Cutting o-divinylbenzene into fragments: lower bounds in the Hubbard model

The molecule is C₁₀H₁₀, with the SMILES C=Cc1ccccc1C=C. Its 10 carbons, numbered in that order, have one π orbital each, and the 10 bonds are 1–2–…–10 and 3–8. The Hamiltonian is H = −t Σ hᵢⱼ + U Σ nᵢ↑nᵢ↓, where hᵢⱼ = Σσ (c†ᵢσ cⱼσ + h.c.) hops along a bond. Here t = 1 and U = 4, so energies are in units of t.

We bound E₀, the lowest energy of this finite lattice model with 10 π electrons, using interacting pieces of at most six atoms.

Bounds are rounded outwards (lower ones down, upper ones up). Gaps and percentages come from the printed numbers.

From above, the best determinant found, which breaks spin symmetry with |n↑ − n↓| up to 0.87, gives −4.659 and a Lanczos vector of spin 0 over 63,504 determinants gives E₀ ≤ −5.902, with a hopping energy of −10.1. For a lower bound, put xᵢ = nᵢ − 1 and qᵢ = xᵢ²/2. Since Σxᵢ = 0, the on-site terms equal 4Σqᵢ. If H is cut into pieces, E₀ is at least the sum of their lowest eigenvalues, each taken over all electron numbers N and spins S (Anderson's bound).

Start with the hexagons with linking pieces. A linking piece is a bond that those rings miss, with its neighbours if that makes at most six. Each term is shared equally among those of the three pieces that contain it. Like pieces share a row.

piece | how many | N, S | energy ≥
−(h₁₂ + h₂₃) − (1/2)h₃₄ − (1/3)h₃₈ + 4(q₁ + q₂) + (4/3)(q₃ + q₈) + 2q₄ | 2 | 5, 1/2 | −1.8484
−(1/2)(h₃₄ + h₇₈) − (1/3)h₃₈ − (h₄₅ + h₅₆ + h₆₇) + (4/3)(q₃ + q₈) + 2(q₄ + q₇) + 4(q₅ + q₆) | 1 | 6, 0 | −3.0136

So E₀ ≥ −2×1.8484 − 3.0136 = −6.7104. The pieces' ground states disagree: ⟨h₃₈⟩ is 0.62 in {1, 2, 3, 4, 8} but 1.23 in {3, 4, 5, 6, 7, 8} (the symmetry-averaged trial state has 0.95), and ⟨q₃⟩ is 0.032 in {3, 7, 8, 9, 10} but 0.143 in {1, 2, 3, 4, 8} (the trial state has 0.128). Moving a little of a term to the piece where it contributes the higher energy raises the sum.

The next table tunes the shares, then adds a free-electron piece that spans the whole graph (its minimum is −Σ|one-electron levels|), and then lets overlapping pieces trade terms Sᵢ·Sⱼ, xᵢxⱼ and longer hops that cancel in the sum. A piece that lies inside a larger one is dropped.

pieces | how many | atoms in each | equal | tuned | free piece | trades | gap/hopping energy | seconds
bonds | 10 | 2 | −12.484 | −12.361 | −9.922 | −9.922 | 40% | 1.1
stars (an atom and its neighbours) | 8 | 3–4 | −7.704 | −6.786 | −6.786 | −6.761 | 8.5% | 1.5
connected triples | 12 | 3 | −8.374 | −7.385 | −7.359 | −7.324 | 14% | 2.5
hexagons with linking pieces | 3 | 5–6 | −6.711 | −6.259 | −6.259 | −6.177 | 2.7% | 6.2
connected sets of four | 17 | 4 | −8.417 | −6.649 | −6.649 | −6.474 | 5.7% | 7.4
bonds with all their neighbours | 8 | 4–6 | −7.775 | −6.500 | −6.500 | −6.348 | 4.4% | 15

For the hexagons with linking pieces, the three steps remove 56%, 0% and 10% of the equal shares' gap.

Here is a whole certificate on the hexagons with linking pieces, with the shares from the column “trades” rounded. One piece is left with no terms. Copies are images under the symmetry (1↔10, 2↔9, 3↔8, 4↔7, 5↔6). A piece's slack is its mean in the symmetry-averaged trial state less its bound.

piece | copies | N, S | energy ≥ | slack
−(h₁₂ + h₂₃) − 0.5(h₃₄ + h₃₈) + 4(q₁ + q₂) + 3.6q₃ + 0.6q₄ + 0.35q₈ + 0.15x₃x₄ + 0.1x₃x₈ − 0.2x₄x₈ + 0.15(S₃·S₄ + S₃·S₈) + 0.5S₄·S₈ | 2 | 5, 1/2 | −1.860 | 0.108
−0.5(h₃₄ + h₇₈) − (h₄₅ + h₅₆ + h₆₇) + 0.05(q₃ + q₈) + 3.4(q₄ + q₇) + 4(q₅ + q₆) − 0.15(x₃x₄ + x₇x₈) + 0.2(x₃x₇ + x₄x₈) − 0.2x₃x₈ − 0.15(S₃·S₄ + S₇·S₈) − 0.5(S₃·S₇ + S₄·S₈) − 0.3S₃·S₈ | 1 | 6, 0 | −2.470 | 0.072

So E₀ ≥ −2×1.860 − 2.470 = −6.190. The slacks of all copies add up to 0.288, which is this certificate's gap, and 75% of that lies in the piece on {1, 2, 3, 4, 8} and its image. The best entry in the table of all the cuts gives −6.177 ≤ E₀ ≤ −5.902.